Where Temple's bound loses for ¹Σ⁺, ³Σ⁺ and ³Π in two electrons on charges 5/2 and 2 at R = 1 bohr

Two electrons move in the continuum around fixed point charges: X(1) and X(2) are a distance R apart, where R = 1. In atomic units Ĥ = h₁ + h₂ + 1/r₁₂, with h = −∇²/2 − (5/2)/r_X(1) − 2/r_X(2). Energies omit the Coulomb energy among the centres, 5/1 = 5. The point group is C∞v, of whose rotations about the z axis only multiples of 45° are used to sort the states. In each of the sectors ¹Σ⁺ (totally symmetric), ³Σ⁺ and ³Π (transforming like x), the levels are E₀ ≤ E₁ ≤ …, with each multiplet counted once. How is a trial function's residual spread over kinetic energy, and what does weighting it gain?

Bounds are rounded outwards (lower ones and ρ down, upper ones up), and gaps and percentages come from the printed numbers. Gaps, w and w·m are rounded up, and shares of ‖r‖² down.

Certified lower bounds on the levels of h include −5.389 (1σ), −3.404 (2σ), −2.120 (1π), −1.781 (3σ), −1.289 (4σ), −1.152 (2π) and −1.001 (3π). Their sums bound the levels of Ĥ, as the repulsion is positive. Bazley's projection, 1/r₁₂ ≥ (Q r₁₂ Q)⁻¹ with Q spanned by the pairs of 37 orbitals, restores part of it:

sector | some low configurations without repulsion | Bazley's E₀ ≥ | Bazley's E₁ ≥
¹Σ⁺ | (1σ)² −10.778, 1σ 2σ −8.793, 1σ 3σ −7.170 | −9.489 | −7.550
³Σ⁺ | 1σ 2σ −8.793, 1σ 3σ −7.170, 1σ 4σ −6.678 | −7.973 | −6.629
³Π | 1σ 1π −7.509, 1σ 2π −6.541, 1σ 3π −6.390 | −6.820 | −6.099

For a normalized ψ of K symmetrized correlated Gaussians, λ = ⟨Ĥ⟩ is an upper bound and r = (Ĥ − λ)ψ is the residual. If λ < ρ ≤ E₁, then (Ĥ − E₀)(Ĥ − ρ) ≥ 0, which gives Temple's E₀ ≥ λ − ‖r‖²/(ρ − λ). Even with half its kinetic energy, h is certified to stay above −8.6. So with T the electrons' kinetic energy and any s > 0, Ĥ + c ≥ (T + s)/2 for c = 17.2 + s/2. Dividing the product by Ĥ + c discounts the residual's short wavelengths, and gives the weighted bound E₀ ≥ λ − μ(ρ + c)/(ρ − λ) for a certified μ ≥ 2⟨r|(T + s)⁻¹|r⟩. Both norms are rounded up far enough to cover the rounding of λ.

Both norms come from m(t) = ⟨r|exp(−tT)|r⟩, in which kinetic energies above about 1/t are damped: ‖r‖² = m(0), and μ must be at least 2∫exp(−st)m(t)dt over t > 0. That integrand is convex, so trapezoids overestimate it, and any μ ≥ Σ w·m will do. The weight w is exp(−st) times the lengths of the intervals beside t, with 2/s for the unbounded one. Each sector's first table has m for several bases, and that sum for the largest, all rounded up. Its second compares some smaller bases' gaps with their error, estimated by the height δ of their λ above the best one.

¹Σ⁺ has ρ = −7.55, s = 5 and c = 19.7:

t | m, K = 16 | m, K = 64 | m, K = 256 | w | w·m
0 | 5.54 | 0.943 | 0.163 | 1.00×10⁻⁶ | 1.63×10⁻⁷
1×10⁻⁶ | not computed | not computed | 0.00748 | 5.00×10⁻⁶ | 3.74×10⁻⁸
5×10⁻⁶ | not computed | not computed | 0.00201 | 1.90×10⁻⁵ | 3.82×10⁻⁸
2×10⁻⁵ | not computed | 0.132 | 0.000795 | 9.50×10⁻⁵ | 7.56×10⁻⁸
0.0001 | 2.37 | 0.0493 | 0.000233 | 0.000480 | 1.12×10⁻⁷
0.0005 | 0.952 | 0.0134 | 7.22×10⁻⁵ | 0.00190 | 1.38×10⁻⁷
0.002 | 0.389 | 0.00426 | 2.88×10⁻⁵ | 0.00941 | 2.72×10⁻⁷
0.01 | 0.107 | 0.00111 | 8.29×10⁻⁶ | 0.0457 | 3.79×10⁻⁷
0.05 | 0.0179 | 0.000161 | 1.25×10⁻⁶ | 0.148 | 1.85×10⁻⁷
0.2 | 0.00265 | 1.77×10⁻⁵ | 1.42×10⁻⁷ | 0.203 | 2.89×10⁻⁸

The sum is at most 1.43×10⁻⁶. With μ = 1.43×10⁻⁶ and λ = −9.41301304 the gap is 1.43×10⁻⁶·12.15/1.86301304 ≤ 0.00000933, against Temple's 0.163/1.86301304 ≤ 0.0875. So E₀ ∈ [−9.41302237, −9.41301304].

K | λ | δ | ‖r‖² | μ | Temple gap/δ | weighted gap/δ
2 | −9.044 | 0.369 | 19.5 | 0.566 | 35 | 12
4 | −9.291 | 0.122 | 14.2 | 0.213 | 67 | 12
8 | −9.378 | 0.0350 | 10.0 | 0.0728 | 156 | 14
16 | −9.4064 | 0.00661 | 5.54 | 0.0153 | 451 | 15
32 | −9.4120 | 0.00101 | 2.70 | 0.00249 | 1436 | 16

³Σ⁺ has ρ = −6.629, s = 5 and c = 19.7:

t | m, K = 16 | m, K = 64 | m, K = 256 | w | w·m
0 | 6.43 | 1.02 | 0.202 | 1.00×10⁻⁶ | 2.02×10⁻⁷
1×10⁻⁶ | not computed | not computed | 0.0188 | 5.00×10⁻⁶ | 9.40×10⁻⁸
5×10⁻⁶ | not computed | not computed | 0.00483 | 1.90×10⁻⁵ | 9.18×10⁻⁸
2×10⁻⁵ | not computed | 0.146 | 0.00159 | 9.50×10⁻⁵ | 1.52×10⁻⁷
0.0001 | 3.15 | 0.0428 | 0.000585 | 0.000480 | 2.81×10⁻⁷
0.0005 | 1.31 | 0.0129 | 0.000220 | 0.00190 | 4.18×10⁻⁷
0.002 | 0.471 | 0.00502 | 8.16×10⁻⁵ | 0.00941 | 7.68×10⁻⁷
0.01 | 0.136 | 0.00138 | 1.79×10⁻⁵ | 0.0457 | 8.19×10⁻⁷
0.05 | 0.0219 | 0.000226 | 1.79×10⁻⁶ | 0.148 | 2.65×10⁻⁷
0.2 | 0.00312 | 2.66×10⁻⁵ | 1.77×10⁻⁷ | 0.203 | 3.60×10⁻⁸

The sum is at most 3.13×10⁻⁶. With μ = 3.13×10⁻⁶ and λ = −7.9568002 the gap is 3.13×10⁻⁶·13.071/1.3278002 ≤ 0.0000309, against Temple's 0.202/1.3278002 ≤ 0.153. So E₀ ∈ [−7.9568311, −7.9568002].

K | λ | δ | ‖r‖² | μ | Temple gap/δ | weighted gap/δ
2 | −7.514 | 0.443 | 19.5 | 0.599 | 50 | 20
4 | −7.798 | 0.159 | 14.8 | 0.226 | 80 | 16
8 | −7.908 | 0.0488 | 11.8 | 0.0890 | 189 | 19
32 | −7.9556 | 0.00120 | 2.34 | 0.00267 | 1470 | 22
64 | −7.95670 | 0.000100 | 1.02 | 0.000230 | 7682 | 23

³Π has ρ = −6.099, s = 5 and c = 19.7 (its Gaussians also reach ³Φ, which Bazley's bound puts above −5.879):

t | m, K = 16 | m, K = 64 | m, K = 256 | w | w·m
0 | 3.62 | 0.658 | 0.124 | 5.00×10⁻⁶ | 6.20×10⁻⁷
5×10⁻⁶ | not computed | not computed | 0.00477 | 2.00×10⁻⁵ | 9.54×10⁻⁸
2×10⁻⁵ | not computed | 0.117 | 0.00235 | 9.50×10⁻⁵ | 2.24×10⁻⁷
0.0001 | 1.73 | 0.0336 | 0.000992 | 0.000480 | 4.77×10⁻⁷
0.0005 | 0.647 | 0.0116 | 0.000411 | 0.00190 | 7.81×10⁻⁷
0.002 | 0.179 | 0.00490 | 0.000189 | 0.00941 | 1.78×10⁻⁶
0.01 | 0.0536 | 0.00145 | 6.30×10⁻⁵ | 0.0457 | 2.88×10⁻⁶
0.05 | 0.0136 | 0.000261 | 1.33×10⁻⁵ | 0.148 | 1.97×10⁻⁶
0.2 | 0.00211 | 4.03×10⁻⁵ | 1.83×10⁻⁶ | 0.203 | 3.72×10⁻⁷

The sum is at most 9.20×10⁻⁶. With μ = 9.20×10⁻⁶ and λ = −6.805246 the gap is 9.20×10⁻⁶·13.601/0.706246 ≤ 0.000178, against Temple's 0.124/0.706246 ≤ 0.176. So E₀ ∈ [−6.805424, −6.805246].

K | λ | δ | ‖r‖² | μ | Temple gap/δ | weighted gap/δ
1 | −6.235 | 0.570 | 9.69 | 0.671 | 125 | 118
2 | −6.550 | 0.255 | 10.8 | 0.317 | 94 | 37
4 | −6.708 | 0.0972 | 8.65 | 0.140 | 146 | 32
8 | −6.781 | 0.0242 | 5.20 | 0.0348 | 315 | 29

At most 2.72 m(t) of ‖r‖² can lie at kinetic energies T < 1/t, so the rest lies higher. That share is shown for the largest basis, using a lower bound on its ‖r‖². The table also gives the factors by which the error and the two norms fall as K grows, and the enclosure's width relative to the ionization energy (the ion's ground energy, from a separate trial function, less this level's upper bound: −5.388 + 9.413 = 4.025 for ¹Σ⁺, −5.388 + 7.956 = 2.568 for ³Σ⁺, −5.388 + 6.805 = 1.417 for ³Π).

sector | share of ‖r‖² | K | δ falls by | μ by | ‖r‖² by | width | seconds for the largest basis
¹Σ⁺ | 1 − 2.72·0.00748/0.162 ≥ 87% at T > 1000000 | 8 → 32 | 35 | 29 | 3.7 | 0.00023% | 39
³Σ⁺ | 1 − 2.72·0.0188/0.201 ≥ 74% at T > 1000000 | 8 → 64 | 488 | 387 | 12 | 0.0012% | 37
³Π | 1 − 2.72·0.00477/0.122 ≥ 89% at T > 200000 | 2 → 8 | 11 | 9.1 | 2.1 | 0.013% | 46